He⁺ in a narrow cone: local-energy bounds

In atomic units, H = −½∇² − 2/r acts in the 3D continuum region r < 3, cos θ > √(3/5), with ψ = 0 at r = 3 and ψ = 0 on the cone. Bound E, the lowest level with the angular factor 5cos³θ − 3cos θ, from both sides. Levels are counted within that sector.

Bounds, including intermediate ones, are rounded outwards (lower ones down, upper ones up). Gaps and shortfalls come from the printed numbers.

Removing the wall at r = 3 lowers every level, to the Coulomb level n = 3 + 1 = 4, so E ≥ −2²/(2·4²) = −0.1250. A share 0.21 of the kinetic energy holds −2/r above its level n = 4, −0.125/0.21. The other 0.79 sees the empty cavity, whose lowest level exceeds 2.712, so E ≥ 0.79·2.712 − 0.125/0.21 ≥ 1.547. The tangent 2/r ≤ (13/8)/r² + 8/13 turns the empty cavity's Bessel order 7/2 into 3. That function's first positive zero exceeds 6.38, so E ≥ 6.38²/18 − 8/13 ≥ 1.645.

The angular factor is an eigenfunction of the angular Laplacian with eigenvalue −12. Put r = 3x and write the radial function as r³ f(x). On 0 < x < 1,
  Hf = [−x f″ − 8f′ − 12f]/(18x).
The boundary condition is f(1) = 0. If f > 0 inside, E lies between the extremes of the local energy e = Hf/f (Barta). For e to stay finite, f needs f′(0) = −(3/2)f(0) (the cusp) and f″(1) = −8f′(1).

For f = a₀ + a₁x + a₂x² + a₃x³ that means 3a₀ + 2a₁ = 0, a₀ + a₁ + a₂ + a₃ = 0 and 4a₁ + 9a₂ + 15a₃ = 0, so f = 4 − 6x + x² + x³ = (1 − x)(4 − 2x − x²). Then e = (9 + 2x)/(12 − 6x − 3x²), which is least at x = 0 and greatest at x = 1, so 0.75 ≤ E ≤ 11/3.

Degree 4 allows:
  f = (1 − x)(6 − 3x − 5x² + 3x³) = 6 − 9x − 2x² + 8x³ − 3x⁴,
  f′ = −9 − 4x + 24x² − 12x³,
  f″ = −4 + 48x − 36x²,
  18x·Hf = 144x − 216x² + 36x³ + 36x⁴,
  e = (8 − 4x − 2x²)/(6 − 3x − 5x² + 3x³).
Expand both polynomials in x^j(1 − x)^(3 − j):
j | numerator | denominator | ratio
0 | 8 | 6 | 1.333
1 | 20 | 15 | 1.333
2 | 14 | 7 | 2.000
3 | 2 | 1 | 2.000
The denominators are positive, so f has no other zero and e is a weighted mean of the ratios. Rows 0 and 2 prove 1.333 ≤ E ≤ 2.000.

Degree 7 does better:
  f = (1 − x)(30 − 15x − 36x² + 19x³ + 19x⁴ − 16x⁵ + 3x⁶) = 30 − 45x − 21x² + 55x³ − 35x⁵ + 19x⁶ − 3x⁷,
  f′ = −45 − 42x + 165x² − 175x⁴ + 114x⁵ − 21x⁶,
  f″ = −42 + 330x − 700x³ + 570x⁴ − 126x⁵,
  18x·Hf = 918x − 1398x² − 660x³ + 2100x⁴ − 1062x⁵ + 66x⁶ + 36x⁷,
  e = (153 − 80x − 190x² + 160x³ − 17x⁴ − 6x⁵)/(90 − 45x − 108x² + 57x³ + 57x⁴ − 48x⁵ + 9x⁶).
Expand both polynomials in x^j(1 − x)^(6 − j):
j | numerator | denominator | ratio
0 | 153 | 90 | 1.7000
1 | 838 | 495 | 1.6929
2 | 1705 | 1017 | 1.6765
3 | 1660 | 975 | 1.7026
4 | 818 | 480 | 1.7042
5 | 198 | 120 | 1.6500
6 | 20 | 12 | 1.6667
Rows 5 and 4 prove 1.6500 ≤ E ≤ 1.7042. Subdivision sharpens that to 1.6638 ≤ E ≤ 1.7000, with e least near x = 0.96.

The next level in the sector is Δ ≈ 3.09 higher. Polynomials fitted to flatten e about a numerical solution's energy, checked exactly, give:
degree | lower | upper | gap/Δ | seconds
5 | 1.62 | 1.76 | 0.045 | 0.008
7 | 1.6846 | 1.6874 | 9.1e-4 | 0.01
9 | 1.686025 | 1.686051 | 8.4e-6 | 0.02
11 | 1.686037771 | 1.686037864 | 3.0e-8 | 0.02

At E ≈ 1.686 the eigenfunction's series begins 1 − 1.5x − 0.686x² + 1.79x³ − 0.0155x⁴ − 0.903x⁵, and f/30 begins 1 − 1.5x − 0.7x² + 1.83x³ − 1.17x⁵. The printed f of degree 7 has ⟨r⟩ ≈ 2.003, against 2.004 for the eigenfunction (both uncertified). Its bounds are 0.012 Δ apart, while its mean energy is only 3.1e-6 Δ above E (from unrounded values). The comparison bounds fall short of the best upper bound by 0.59 Δ (free atom), 0.045 Δ (shared kinetic energy) and 0.013 Δ (inverse-square tangent).

The sector's lowest level of H + g/r is concave in g, with slope ⟨1/r⟩. Local-energy bounds put it above 1.738214 at g = 0.1, above 1.633764 at g = −0.1 and below 1.686038 at g = 0. The two chords give 0.52176 ≤ ⟨1/r⟩ ≤ 0.52274.